Sturmian bounds for He₂H₇¹⁰⁺ as a centred hexagonal bipyramid

Nucleus 1 (charge 1) is at (0,0,0); nuclei 2–7 (charge 1) are at height z = 0, 1.5 from the z axis, at azimuths 0°, 60°, …, 300°; nucleus 8 (charge 2) is at (0,0,1.5); nucleus 9 (charge 2) is at (0,0,−1.5). They are held fixed. An electron in ℝ³, at distances r₁, …, r₉ from them, has H = −½Δ − 1/r₁ − … − 1/r₇ − 2/r₈ − 2/r₉ in atomic units. We enclose its ground energy E.

Bounds are rounded outwards (lower ones down, upper ones up), and the ratios Mv/v up for E's lower bound and down for its upper one. Gaps and percentages of −E come from the printed bounds.

The point group D₆h makes the sites within {2–7} and {8,9} equivalent. The table gives the distances Rᵢⱼ, the potential of the other charges Zⱼ, and ⟨H⟩ (rounded up) in each nucleus's own 1s orbital. Distances, overlaps and matrices are shown rounded, but used unrounded.
site | to 1 | to 2–7 | to 8,9 | Σ Zⱼ/Rᵢⱼ | 1s energy
1 | – | 1.5 (×6) | 1.5 (×2) | 6.67 | −6.33
2 | 1.5 | 1.5 (×2), 2.60 (×2), 3 | 2.12 (×2) | 4.99 | −5.13
8 | 1.5 | 2.12 (×6) | 3 | 4.16 | −6.15
Site 1 gives E ≤ −6.33, and merging all 11 units of charge gives E ≥ −60.5.

In the inner product of −½Δ + k²/2, k/rᵢ = Σₙ Pᵢₙ/n, where Pᵢₙ projects on the n² Sturmians of shell n about site i (hydrogen orbitals, all with exponent k). So H ≥ −k²/2 exactly when K = Σ ZᵢPᵢₙ/n is at most k (Birman–Schwinger). Past shell N, replacing 1/n by 1/(N+1) raises K and gives a lower bound on E, while replacing it by 0 gives an upper bound. As Σₙ Pᵢₙ = 1, either leaves a finite matrix.

For N = 1, K ≤ 5.5 + ½Σ ZᵢPᵢ₁, and that sum's nonzero eigenvalues are those of Mᵢⱼ = S(Rᵢⱼ)Zⱼ, with the overlap S(R) = (1+kR)e^(−kR). For a positive v, the top one lies between the least and greatest (Mv)ᵢ/vᵢ (Collatz–Wielandt). At k = 6.6, S(1.5) = 0.00055 and the rest are under 0.0005. With v = 1 the greatest ratio is 2.001. So K ≤ 5.5 + 2.001/2 ≤ 6.6, and E ≥ −21.78.
For the upper bound, K ≥ Σ ZᵢPᵢ₁. At k = 2.2, S(1.5) = 0.159, S(2.12) = 0.053, S(2.60) = 0.022 and S(3) = 0.010. Here are M, with its columns summed over equivalent sites, and a v:
M | 1 | 2–7 | 8,9 | v | Mv/v
1 | 1 | 0.952 | 0.634 | 2 | 2.427
2 | 0.159 | 1.372 | 0.213 | 1 | 2.328
8 | 0.159 | 0.320 | 2.021 | 3 | 2.232
So K reaches 2.232 ≥ 2.2, and E ≤ −2.42.

More shells, with k tuned, give these bounds in interval arithmetic. Only functions invariant under D₆h are needed, as the ground state is positive.
N | functions | tail 11/(N+1) | lower | upper | gap/(−E) | time
1 | 3 | 11/2 | −21.2 | −2.5 | 266% | 20 ms
2 | 8 | 11/3 | −12.6 | −3.7 | 127% | 10 ms
3 | 17 | 11/4 | −9.08 | −5.10 | 57% | 10 ms
4 | 29 | 11/5 | −7.55 | −6.23 | 19% | 20 ms
6 | 67 | 11/7 | −7.09 | −6.95 | 2.0% | 20 ms
8 | 131 | 11/9 | −7.044 | −6.986 | 0.83% | 30 ms
12 | 356 | 11/13 | −7.028 | −7.011 | 0.24% | 0.1 s
16 | 753 | 11/17 | −7.0236 | −7.0162 | 0.11% | 0.6 s
20 | 1367 | 11/21 | −7.0222 | −7.0182 | 0.057% | 1.9 s
From N = 12 to 20 the gap falls like N^−2.8. The upper bound passes site 1's −6.33 by N = 6. An uncertified Ritz calculation in 405 Gaussians gives −7.0206.

A cut only misprices the weight beyond it. Here, uncertified, are the N = 20 trial state's weights ⟨Pᵢₙ⟩ in percent, the Gaussians' ⟨1/rᵢ⟩ = −∂E/∂Zᵢ, and the same derivative of the N = 2 lower bound.
site | n=1 | 2 | 3 | 4 | 5 | 6 | n>6 | ⟨1/rᵢ⟩ | at N=2
1 | 32.2 | 37.8 | 20.1 | 5.4 | 2.5 | 0.4 | 1.6 | 1.31 | 1.67
2 | 2.1 | 9.4 | 25.0 | 34.3 | 20.7 | 4.6 | 3.9 | 0.633 | 1.67
8 | 9.8 | 12.6 | 21.5 | 27.5 | 18.3 | 5.4 | 4.9 | 0.772 | 3.33
So ⟨−½Δ⟩ ≈ −7.021 + 1.31 + 6×0.633 + 4×0.772 ≈ 1.2. Cutting only some sites from 16 shells to 2 drops the lower bound from −7.024 to −9.457 for {2–7} (35% of −E), −7.732 for {8,9} (10%) and −7.059 for {1} (0.50%).

Taking one nucleus away, with the others fixed, releases its repulsion less the rise in E:
removed | N | new E | repulsion lost | net energy released
1 | 16 | [−5.925, −5.910] | [6.6666, 6.6667] | [5.554, 5.574]
2 | 10 | [−6.438, −6.407] | [4.9887, 4.9888] | [4.373, 4.409]
8 | 15 | [−5.928, −5.916] | [8.3235, 8.3236] | [7.217, 7.234]
Losing nucleus 8 provably releases most among these.